One hole at infinite repulsion on a graph of seven sites and ten bonds

Six electrons, at most one to a site, move with the hopping T for each spin, whose one-particle matrix is also called T. For this Hamiltonian H, enclose the lowest eigenvalue E₀, and compare it with the fully polarized states, for
  (a) T = −(2c₁†c₂ + c₁†c₃ + c₂†c₃ + 2c₂†c₄ + 2c₃†c₄ + 2c₃†c₅ + 3c₄†c₅ + 3c₄†c₆ + 2c₅†c₆ + 3c₅†c₇ + h.c.)
  (b) T = −(c₁†c₂ + c₁†c₃ + 2c₂†c₃ + c₂†c₄ + c₃†c₄ + c₃†c₅ + c₄†c₅ + c₄†c₆ + 2c₅†c₆ + c₅†c₇ + h.c.)
  (c) T = −(3c₁†c₂ + 3c₁†c₃ + 3c₂†c₃ + c₂†c₄ + c₃†c₄ + 3c₃†c₅ + 3c₄†c₅ + c₄†c₆ + 3c₅†c₆ + 3c₅†c₇ + h.c.)

Bounds are rounded outwards (lower ones down, upper ones up). Percentages come from the rounded numbers as printed.

(a) Split a state by the hole's site. Each hop maps one part unitarily onto another, so by Cauchy–Schwarz the energy is at least that of one particle whose amplitudes are the parts' norms, with every hopping negative (Nagaoka). For a positive vector, the least ratio of image to vector bounds that matrix from below. The negative hoppings map (6, 11, 16, 25, 24, 18, 10) to (−38, −78, −115, −180, −173, −123, −72), so E₀ ≥ −173/24 ≥ −7.2084.

Among polarized electrons the hole moves with −T. For the hole's amplitudes x in a polarized state, xᵀ(5 − T)x = (1/5)(3x₅ + 5x₇)² + (1/5)(5x₁ + 2x₂ + x₃)² + (1/5)(3x₄ + 2x₅ + 5x₆)² + (1/60)(10x₃ + 9x₄ + 12x₅)² + (1/105)(21x₂ + 3x₃ + 10x₄)² + (1/5376)(128x₃ + 9x₄)² + (3389/3840)x₄², so no polarized state lies below −5.

Pair the electrons instead, in singlets (i,j) = (c†ᵢ↑c†ⱼ↓ + c†ⱼ↑c†ᵢ↓)/√2, and add up one pairing for each site of the hole:
hole | singlets | amplitude a
1 | (2,7)(3,4)(5,6) | 1
2 | (1,7)(3,4)(5,6) | 2
3 | (1,7)(2,6)(4,5) | −2
4 | (1,7)(2,3)(5,6) | 6
5 | (1,7)(2,3)(4,6) | 6
6 | (1,7)(2,3)(4,5) | 5
7 | (1,5)(2,3)(4,6) | 3
A hop moves one end of a singlet, and each loop of 2k sites by which two pairings differ gives their overlap a factor (−½)ᵏ⁻¹. The hops have the overlaps 1 on 1–2, 2–4, 4–5, 4–6, 5–6, 5–7; 1/4 on 1–3; −1/2 on 2–3, 3–4, 3–5. So ⟨H⟩ = −2Σ |Tᵢⱼ|·overlap·aᵢaⱼ/Σ aᵢ² = −2(4 − 1/2 + 2 + 24 + 12 + 12 + 108 + 90 + 60 + 54)/115 = −731/115 ≤ −6.3565, and no ground state is fully polarized.

Hence −7.2084 ≤ E₀ ≤ −6.3565, a gap of 13% of the trial energy's depth below the spectrum's mean (at 0). Numerically (uncertified) E₀ ≈ −6.5209, so the lower bound has 81% of the slack.

(b) The negative hoppings map (6, 11, 13, 12, 12, 9, 3) to (−24, −44, −52, −45, −46, −36, −12), so E₀ ≥ −4.

For the hole's amplitudes x in a polarized state, xᵀ(3 − T)x = (1/3)(x₅ + 3x₇)² + (1/3)(3x₁ + x₂ + x₃)² + (1/3)(x₄ + 2x₅ + 3x₆)² + (1/12)(3x₃ + x₄ + 4x₅)² + (1/24)(8x₂ + 5x₃ + 3x₄)² + (1/56)(7x₃ + x₄)² + (46/21)x₄², so no polarized state lies below −3.

Pair the electrons instead:
hole | singlets | amplitude a
1 | (2,3)(4,5)(6,7) | −1
2 | (1,7)(3,6)(4,5) | 3
3 | (1,7)(2,6)(4,5) | 4
4 | (1,7)(2,3)(5,6) | −2
5 | (1,7)(2,6)(3,4) | 4
6 | (1,7)(2,5)(3,4) | 3
7 | (1,5)(2,6)(3,4) | 1
The hops have the overlaps −1/2 on 1–2, 1–3, 2–4, 3–4, 4–5, 4–6; 1 on 2–3, 3–5, 5–6, 5–7. So ⟨H⟩ = −2(3/2 + 2 + 24 + 3 + 4 + 16 + 4 + 3 + 24 + 4)/56 = −171/56 ≤ −3.0535, and no ground state is fully polarized.

Hence −4 ≤ E₀ ≤ −3.0535, a gap of 31% of the trial energy's depth below the spectrum's mean (at 0). Numerically E₀ ≈ −3.4264, so the lower bound has 61% of the slack.

(c) The negative hoppings map (12, 13, 18, 12, 18, 9, 7) to (−93, −102, −141, −94, −138, −66, −54), so E₀ ≥ −102/13 ≥ −7.8462.

For the hole's amplitudes x in a polarized state, xᵀ(6 − T)x = (3/2)(x₅ + 2x₇)² + (3/2)(2x₁ + x₂ + x₃)² + (1/6)(x₄ + 3x₅ + 6x₆)² + (1/12)(6x₃ + 5x₄ + 6x₅)² + (3/2)(x₂ + x₃ − x₄)² + (1/12)(6x₂ + 5x₄)² + (1/6)x₄², so no polarized state lies below −6.

Pair the electrons instead:
hole | singlets | amplitude a
1 | (2,3)(4,5)(6,7) | 4
2 | (1,3)(4,5)(6,7) | 4
3 | (1,2)(4,5)(6,7) | 6
4 | (1,2)(3,5)(6,7) | 2
5 | (1,2)(3,4)(6,7) | 5
6 | (1,2)(3,4)(5,7) | 2
7 | (1,2)(3,4)(5,6) | 2
The hops have the overlaps 1 on 1–2, 1–3, 2–3, 3–4, 3–5, 4–5, 5–6, 5–7; −1/2 on 2–4, 4–6. So ⟨H⟩ = −2(48 + 72 + 72 − 4 + 12 + 90 + 30 − 2 + 30 + 30)/105 = −36/5 = −7.2, and no ground state is fully polarized.

Hence −7.8462 ≤ E₀ ≤ −7.2, a gap of 9.0% of the trial energy's depth below the spectrum's mean (at 0). Numerically E₀ ≈ −7.2923, so the lower bound has 86% of the slack.